Inner projections for two particles on a sphere around a magnetic monopole, with Rydberg-dressed repulsion

Two charged particles on a sphere that is pierced evenly by six flux quanta have H = ½(π₁² + π₂²) + V, with V = 800/(1 + r⁶) along the chord r, for unit radius. The π are kinetic momenta, every Landau level is kept, and there is no Zeeman term. E is the lowest level with total angular momentum 0, whose states are spatially symmetric.

Bounds are rounded outwards (lower ones down, upper ones up). Gaps come from the printed numbers.

Write the state as f(r) times the free state in the lowest Landau level. On f, H = 3 + K + V, and means ⟨…⟩ have the weight r¹³ on [0, 2]. Here Krᵏ = ¼k(k + 14) rᵏ − k(k + 12) rᵏ⁻², so Kr² = −28 + 8r² and Kr³ = −45r + (51/4)r³. Its levels are 0, 8, 18, 30, … ⟨Krᵏ⟩ = 0 and ⟨r⟩ = 28/15 give ⟨r²⟩ = 7/2, ⟨r³⟩ = 112/17, ⟨r⁴⟩ = 112/9, ⟨r⁵⟩ = 448/19, ⟨r⁶⟩ = 224/5, ⟨r⁷⟩ = 256/3, ⟨r⁸⟩ = 1792/11, ⟨r⁹⟩ = 7168/23, ⟨r¹⁰⟩ = 1792/3, ⟨r¹¹⟩ = 28672/25 and ⟨r¹²⟩ = 28672/13.

Schwarz's inequality gives V ≥ |g⟩⟨g|/⟨g²/V⟩ for any g. Choosing g = (K − ε)f makes this weaker repulsion solvable: it lifts as many of K's levels above ε as the quadratic form G = ⟨fg⟩ + ⟨g²/V⟩ has negative directions. Try f = 1, with Kf = 0 and 1/V = (1 + r⁶)/800:
⟨(1 + r⁶)f²⟩ = ⟨1 + r⁶⟩ = 1 + 224/5 = 229/5.
So G = (229/4000)ε² − ε, negative from 0 to 17.467. K's next level is 8, so this proves only E − 3 ≥ 8.

At ε = 16.417, two levels must be lifted:
f = 1 − 0.17187r² − 0.051791r³
g ≈ −11.6046 + 2.3306r + 1.44663r² + 0.189918r³ (used unrounded)
⟨fg⟩ ≈ −0.2115
⟨g²/V⟩ ≈ 0.06378;
f = 1 − 1.4936r² + 0.70474r³
g ≈ 25.4038 − 31.7133r + 12.5716r² − 2.58428r³ (used unrounded)
⟨fg⟩ ≈ −3.080566
⟨g²/V⟩ ≈ 3.080351.
G ≈ [[−0.14772, 1.41×10⁻⁵], [1.41×10⁻⁵, −0.000215]] is negative definite, so E − 3 ≥ 16.417. Bazley's projection on 1, 2, 4, 8 and 16 of K's eigenfunctions gives 8.000, 16.402, 16.423088, 16.423183040 and 16.423183065.

Building f from the first n of 1, r², r³, …, with Rayleigh–Ritz in the same, encloses E − 3. Gaps are relative to V's shift of this level, about 16.4.
n | lower | upper | gap | time
2 | 16.40 | 16.90 | 3.0% | 10 ms
3 | 16.418 | 16.450 | 0.20% | 10 ms
4 | 16.42315 | 16.42333 | 0.0011% | 20 ms
6 | 16.4231827 | 16.4231842 | 9.1×10⁻⁶% | 30 ms
8 | 16.423183055 | 16.423183086 | 1.9×10⁻⁷% | 40 ms
So, with Bazley's lower bound, 19.423183065 ≤ E ≤ 19.423183086.